Deep tunnelling of BD₃ in phosphine borane

The BD₃ group of phosphine borane (SMILES [BH3-][PH3+]) turns about its B–P bond. In cm⁻¹, on 2π-periodic functions,

H = −5.56 d²/dφ² + V, V = 882(1 − cos 3φ)/2 + 9(1 − cos 6φ)/2.

V was fitted to MP2/def2-TZVPP energies along a relaxed scan, and F = 5.56 comes from the reduced moment of inertia; the rounded numbers define H.

The ground state, of energy E₀, has period 2π/3. The lowest level whose state gains a phase exp(2πi/3) over that angle lies higher by δ. Bound δ without subtracting two energies. All claims are about this model, not about experiment.

Bounds on E₀, δ and the integrals M and R are rounded outwards (lower ones down, upper ones up), but the tabulated q± and ψ± to the nearest. Ratios, percentages and bounds on δ come from the printed numbers.

Put θ = 3φ, let ψ be the ground state, and write M = ∫ψ² dθ and R = ∫ψ⁻² dθ over one period. Write the other state as fψ, with f(θ + 2π) = exp(2πi/3)f(θ). Then δ = min 50.04∫ψ²|f′|²/∫ψ²|f|². Over any period f changes by √3|f|, so by Cauchy–Schwarz 3|f|² ≤ R∫ψ²|f′|², and δ ≥ 150.12/(MR). Since 4·9 < 882, V rises all the way from θ = 0 to π, and ψ falls. Now try f = 1 + (exp(2πi/3) − 1)t, with t(θ) = R⁻¹∫₀^θ ψ⁻². It has |f|² = 1 − 3t(1 − t), and ψ²t ≤ θ/R up to π, so ∫ψ²|f|² ≥ M − 3π²/R and δ ≤ 150.12/(MR − 3π²).

A rough E₀ is enough. With c = cos θ, exp(2c) has local energy 249.84 − 340.92c + 191.16c² ≥ 97.8, which is Barta's lower bound. The state cos^8(θ/2) has ⟨c⟩ = 8/9 and energy 50.04·8²/60 + 882/18 + 9·17/(9·10) ≈ 53.38 + 49.00 + 1.70. So 97.8 ≤ E₀ ≤ 104.1.

Start at the barrier top with ψ = 1, ψ′ = 0, and follow ψ″ = qψ, q = (V − E₀)/50.04, into the well. By Sturm's comparison a larger q makes ψ larger. On 8 steps of 22.5°, use q₊ = (max V − 97.8)/50.04 or q₋ = (min V − 104.1)/50.04, with values of ψ± at each step's end:

θ | V | q₋ | q₊ | ψ₋ | ψ₊
180° to 157.5° | 882.0 to 849.7 | 14.90 | 15.67 | 2.39 | 2.47
157.5° to 135° | 849.7 to 757.3 | 13.05 | 15.03 | 9.72 | 11.0
135° to 112.5° | 757.3 to 617.4 | 10.26 | 13.18 | 36.2 | 47.0
112.5° to 90° | 617.4 to 450.0 | 6.912 | 10.38 | 112 | 177
90° to 67.5° | 450.0 to 279.9 | 3.514 | 7.038 | 273 | 551
67.5° to 45° | 279.9 to 133.7 | 0.5908 | 3.639 | 507 | 1360
45° to 22.5° | 133.7 to 34.9 | −1.383 | 0.7167 | 699 | 2550
22.5° to 0° | 34.9 to 0.0 | −2.080 | −1.257 | held | 3580

The first entries are cosh(3.860π/8) and cosh(3.959π/8). ψ₋ is held constant from the step on which it would turn down, since the true ψ keeps rising. Integrating exactly, M ≤ 2∫ψ₊² ≤ 1.16×10⁷ and R ≤ 2∫ψ₋⁻² ≤ 0.520, which already proves δ ≥ 2.48×10⁻⁵ cm⁻¹. The table refines the steps, and its starred rows use 103.586 ≤ E₀ ≤ 103.588, from 11 plane waves and a Schur complement.

steps | M | R | δ | upper/lower | time
8 | [835000, 1.16×10⁷] | [0.505, 0.520] | [2.48×10⁻⁵, 0.000357] | 14 | 1 ms
20 | [1890000, 5810000] | [0.5064, 0.5118] | [5.04×10⁻⁵, 0.000157] | 3.1 | 2 ms
100 | [2850000, 3960000] | [0.5072, 0.5099] | [7.43×10⁻⁵, 0.000104] | 1.40 | 8 ms
500 | [3090000, 3660000] | [0.5074, 0.5097] | [8.04×10⁻⁵, 9.58×10⁻⁵] | 1.19 | 40 ms
2500 | [3140000, 3600000] | [0.5074, 0.5096] | [8.18×10⁻⁵, 9.43×10⁻⁵] | 1.15 | 200 ms
2500* | [3174000, 3200000] | [0.509370, 0.509394] | [9.209×10⁻⁵, 9.286×10⁻⁵] | 1.0084 | 200 ms
20000* | [3185100, 3188400] | [0.5093801, 0.5093837] | [9.2431×10⁻⁵, 9.2530×10⁻⁵] | 1.0011 | 1.4 s

At 2500 steps the rough E₀ accounts for 94% of ln(upper/lower). In the end E₀ is known to 0.002 cm⁻¹ and δ to 9.9×10⁻⁸, or 0.11% of itself; subtraction would need both levels to 11 digits (uncertified, it gives 9.2480×10⁻⁵). Half a tunnelling period of the BD₃ group in phosphine borane is about 1.8×10⁻⁷ s. Mathieu's deep-well formula 300.24·√(2/π)·s^(3/4)·exp(−4√s), with s = 882/50.04 ≈ 17.6259 and the term 9(1 − cos 6φ)/2 ignored, gives 0.000105, or 1.14 times the lower bound.

Gaps and ratios use the printed bounds unless stated. Intermediate decimals and uncertified values are each rounded from full precision. The final bounds are the row with 20000 steps, and the worked staircase is the first row.